Rydberg blockade on a 6×3 array, at detuning Δ = 0

18 atoms sit on a square grid of spacing 1:
  1  2  3
  4  5  6
  7  8  9
 10 11 12
 13 14 15
 16 17 18
A radius of 1.2 blockades 27 pairs. No such pair may be doubly excited. In units of half the Rabi frequency, H = −Σ σˣᵢ − Δk on the allowed configurations, where k counts excited atoms and Δ = 0. Bound the lowest energy E₀.

Bounds, including those on Hψ/ψ, ⟨k⟩ and the cliques' levels, are rounded outwards (lower ones down, upper ones up). Widths come from the printed bounds.

Keeping the blockade only inside the cliques {1,2}, {3,6}, {4,5}, {7,8}, {9,12}, {10,11}, {13,16}, {14,15}, {17,18} enlarges the space, which can only lower the energy. Each clique is then a superatom whose drive grows as √size, with lowest level −√2 > −1.415, so E₀ ≥ −9×1.415 = −12.735.

Off-diagonal elements are ≤ 0, so E₀ ≥ min Hψ/ψ for any ψ > 0 (Barta). The N(k) configurations with k excitations leave at most F(k) atoms free to be excited. Take ψ = 0.71ᵏ. Then Hψ/ψ (last column) is lowest for an excited set that leaves the most free:
k | N | such a set | its free atoms | F | −k/0.71 − 0.71F ≥
0 | 1 | {} | {1…18} | 18 | −12.78
1 | 18 | {1} | {3,5…18} | 15 | −12.06
2 | 126 | {1,3} | {5,7…18} | 13 | −12.05
3 | 442 | {1,3,5} | {7,9…18} | 11 | −12.04
4 | 840 | {1,3,5,7} | {9,11…18} | 9 | −12.03
5 | 880 | {1,3,5,7,9} | {11,13…18} | 7 | −12.02
6 | 504 | {1,3,5,7,9,11} | {13,15,16,17,18} | 5 | −12.01
7 | 158 | {1,3,5,7,9,11,13} | {15,17,18} | 3 | −11.99
8 | 28 | {1,3,5,7,9,11,13,15} | {17} | 1 | −11.98
9 | 2 | {1,3,5,7,9,11,13,15,17} | {} | 0 | −12.68
So this ψ gives E₀ ≥ −12.78. From above, ψ = 0.65ᵏ weights the rows by N×0.4225ᵏ ≈ 1, 7.61, 22.5, 33.3, 26.8, 11.8, 2.87, 0.380, 0.0284, 0.000858. The unrounded weights give ⟨k⟩ ≥ 3.1883, so E₀ ≤ −(2/0.65)⟨k⟩ ≤ −9.81.

Now let ψ be any function of k. Barta gives E₀ ≥ −12.03 if every ratio r(k) = ψ(k+1)/ψ(k) has F(k)r(k) ≤ 12.03 − k/r(k−1). Rounding each down:
  r(0) = 12.03/18 → 0.668
  r(1) = (12.03 − 1/0.668)/15 → 0.702
  r(2) = (12.03 − 2/0.702)/13 → 0.706
  r(3) = (12.03 − 3/0.706)/11 → 0.707
  r(4) = (12.03 − 4/0.707)/9 → 0.708
  r(5) = (12.03 − 5/0.708)/7 → 0.709
  r(6) = (12.03 − 6/0.709)/5 → 0.713
  r(7) = (12.03 − 7/0.713)/3 → 0.737
  r(8) = (12.03 − 8/0.737)/1 → 1.175
and finally 12.03 − 9/1.175 ≈ 4.4 ≥ 0. This is a tridiagonal eigenproblem with squared off-diagonals (k+1)F(k) = 18, 30, 39, 44, 45, 42, 35, 24, 9. Rayleigh's upper bound replaces F(k) by its mean (k+1)N(k+1)/N(k), giving 18, 2²×126/18 ≈ 28.0, 3²×442/126 ≈ 31.6, 4²×840/442 ≈ 30.4, 5²×880/840 ≈ 26.2, 6²×504/880 ≈ 20.6, 7²×158/504 ≈ 15.4, 8²×28/158 ≈ 11.3, 9²×2/28 ≈ 5.79.

Barta's and Rayleigh's bounds, each optimized separately, with parameters counted after symmetry and widths relative to the 10.0195 that driving provably gains:
  ψ(k), from the two tridiagonal eigenvalues (9 parameters): [−12.0232, −9.8419], 22%
  a factor per excited atom (6 parameters): [−12.7280, −9.8854], 28%
  × a function of k (14 parameters): [−11.7379, −9.9040], 18%
  × a factor per free atom (20 parameters, 0.2 s): [−10.4025, −9.9999], 4.0%
  × pair factors at distance 2 in the blockade graph (31 parameters, 0.3 s): [−10.2678, −10.0040], 2.6%
  eigenvector (all 2999 configurations): [−10.0196, −10.0195]

Elsewhere ψ(k) gives [−3.92, −3.74] at Δ = −4, [−23.31, −20.74] at Δ = 2 and [−180.46, −180.28] at Δ = 20. For large Δ the ends approach −9Δ − 9/Δ and −9Δ − 5.79/Δ.